A one-dimensional complex A₃B with contact forces

The real line holds three bosons A of mass 9 and charge −1 and one particle B of mass 4 and charge 6. H = Σpᵢ²/2mᵢ + Σgᵢⱼδ(xᵢ − xⱼ) over six pairs (ħ = 1), with the charges' products g(AA) = 1 and g(AB) = −6. Is A₃B stable, and where is the bottom E of its spectrum?

Decimal bounds, including those on the margin of stability, are rounded outwards (lower ones down, upper ones up). Percentages come from the printed bounds.

A pair of reduced mass μ has the cusp exp(−κ|x|), with κ = −μg: κ(AA) = −1 × 9/2 = −9/2 and κ(AB) = 6 × 36/13 = 216/13. So AB is bound at −½ × 216/13 × 6 = −648/13.

Hall–Post: the internal kinetic energy is the sum of the pairs' relative ones with weights (mᵢ + mⱼ)/31, and each weight divides that pair's energy. Dropping the AA repulsion leaves E ≥ −3 × (648/13)/(13/31) = −60264/169 ≥ −356.5918.

Barta: E is at least the least Hψ/ψ of any positive ψ. The product ψ of the six cusps cancels every δ, and decays in each gap at the rate a = Σκ of the pairs spanning it. With vᵢ = −∂ᵢ ln ψ/mᵢ, the two orderings up to reflection have
ordering | a | v | Hψ/ψ = −Σ½mv² | probability
AAAB | 99/13, 315/13, 648/13 | −11/13, −24/13, −37/13, 162/13 | −1089/338 − 2592/169 − 12321/338 − 52488/169 = −61785/169 | 11/83
AABA | 99/13, 315/13, 99/13 | −11/13, −24/13, 54/13, 11/13 | −1089/338 − 2592/169 − 5832/169 − 1089/338 = −9513/169 | 72/83
The least value, in AAAB, proves E ≥ −61785/169 ≥ −365.5918. The probabilities go as 1/Πa, and averaging gives E ≤ −104967/1079 ≤ −97.2817.

The v need not be a gradient. Squaring ∂ᵢ + mᵢvᵢ proves E ≥ −max Σ½mv² whenever the separation speeds of two neighbours, before and after their exchange, add up to at least −2g: −2 for AA and 12 for AB. The optimum rounds to this, with v reversed and negated in mirror images.
ordering | v | Σ½mv²
AAAB | −0.23, −1.23, −2.23, 8.28 | 166.54095
AABA | −2.24, −3.24, 2.76, 4.25 | 166.33485
In AAAB, for instance, AA has 2 × (−1) = −2 and AB has 10.51 + 1.49 = 12 with AABA. Hence E ≥ −166.54095.

For an upper bound, let the rate in a gap depend freely on the two groups that it separates: a = 20.4 for A–A₂B, 39.9 for B–A₃ and 34.3 for A₂–AB.
ordering | probability | v | Σ½mv² | contacts Σga
AAAB | 0.3383 | −34/15, −139/90, −28/45, 9.975 | 234.6 | 20.4 + 34.3 − 239.4 = −184.7
AABA | 0.6617 | −34/15, −139/90, 3.475, 34/15 | 81.13 | 20.4 − 205.8 − 122.4 = −307.8
The unrounded entries give E ≤ −133.1081, and sums of 3, 8 and 24 such functions, with identical particles told apart and then symmetrized, give −138.9617, −140.6842 and −141.2704 (1.3 s).

Against E ≤ −141.2704, relative gaps are 152% for Hall–Post, 159% for Barta and 18% for the unrounded v, whose bound is −166.4453 (7 ms). Dropping the AA repulsion lowers that to −191.126. Uncertified, the optimum's multipliers (and the trial state) give probability 0.464 (0.607) to AABA and 0.536 (0.393) to AAAB, while ⟨δ⟩ is 5.82 (9.78) for AA and 19.46 (17.33) for AB.

The same bound on the fragments gives thresholds of at least −107.9433 for A + A₂B, −648/13 for A₂ + AB and 0 for B + A₃. So A₃B is stable, by at least 33.3271, or about 24% of |E|.